A stack of three layers of electrons

Fermions with the Coulomb interaction fill parallel planes, each with density 1/(πr_s²) and a neutralizing background in that plane, with no tunnelling. In Hartree units, we bound the ground-state energy per particle, ε, for d = 20, 50 and 100.

Layer | Height z | Charge | r_s | Flavours | Principal masses
1 | 0 | −1 | 40 | 2 | 5, 20
2 | d | −1 | 40 | 4 | 5
3 | 2d | −1 | 30 | 6 | 5, 25

Bounds on ε are rounded outwards (lower ones down, upper ones up). Gaps and the trial's gain come from the printed numbers.

A layer with ν flavours has kinetic energy at least t = 1/(ν m r_s²), and its Fermi sea has the exchange energy −8/(3π√ν r_s), with m the masses' geometric mean and exchange reduced by the ellipse. From above, each layer is independently a sea, a polarized sea or a crystal (a polarized determinant of Gaussians on a triangular lattice). Let x be its share of the particles.

Layer | Share x | t | Exchange | Best state | Kinetic | Potential
1 | 9/34 | 0.0000312 | −0.0146 | crystal | 0.000676 | −0.02706
2 | 9/34 | 0.0000312 | −0.0106 | crystal | 0.000778 | −0.02682
3 | 16/34 | 0.0000166 | −0.0111 | crystal | 0.000961 | −0.03592
So Σxt = 0.00002 and ε ≤ −0.0303.

From below (Onsager, Lieb–Narnhofer), smear each charge of layer i, and its background, over a ball of radius Rᵢ, and let zᵢⱼ be the layers' distances. By Newton's theorem that can only lower repulsion. The smeared energy is positive, once the self-energies 3x/(5R) are added. A sheet's potential is −2πn|z|, so unsmearing the backgrounds costs xᵢ⟨|zᵢⱼ + h − h′| − zᵢⱼ⟩/r_s,j² for each ordered pair of layers, h and h′ being heights in their balls. Within a layer that's 18xR/(35r_s²). For hollow shells 3/5 and 18/35 become 1/2 and 2/3.

d = 20 | 1 | 2 | 3
R | 32 | 27 | 28
R/r_s | 0.80 | 0.68 | 0.93
self-energy | 0.00496 | 0.00588 | 0.01008
own background | 0.00272 | 0.00230 | 0.00753
The overlap 2–3 (27 + 28 > 20) costs 0.00125, 1–2 (32 + 27 > 20) costs 0.00090 and 1–3 (32 + 28 > 40) costs 0.00007. So ε ≥ 0.00002 − 0.02092 − 0.01255 − 0.00222, which certifies −0.0357.

d = 50 | 1 | 2 | 3
R | 41 | 39 | 32
R/r_s | 1.0 | 0.98 | 1.1
self-energy | 0.00387 | 0.00407 | 0.00882
own background | 0.00349 | 0.00332 | 0.00861
The overlap 1–2 (41 + 39 > 50) costs 0.00009 and 2–3 (39 + 32 > 50) costs 0.00005. So ε ≥ 0.00002 − 0.01676 − 0.01542 − 0.00014, which certifies −0.0323.

d = 100 | 1 | 2 | 3
R | 43 | 43 | 32
R/r_s | 1.1 | 1.1 | 1.1
self-energy | 0.00369 | 0.00369 | 0.00882
own background | 0.00366 | 0.00366 | 0.00861
No two layers' balls overlap. So ε ≥ 0.00002 − 0.01620 − 0.01593, which certifies −0.0322.

ε ≥ | d = 20 | d = 50 | d = 100
equal shells | −0.0374 (R = 23) | −0.0338 (R = 29) | −0.0338 (R = 30)
unequal shells | −0.0373 | −0.0336 | −0.0334
unequal balls | −0.0357 | −0.0323 | −0.0322
best gap/0.0303, the trial's gain over Σxt | 18% | 6.6% | 6.3%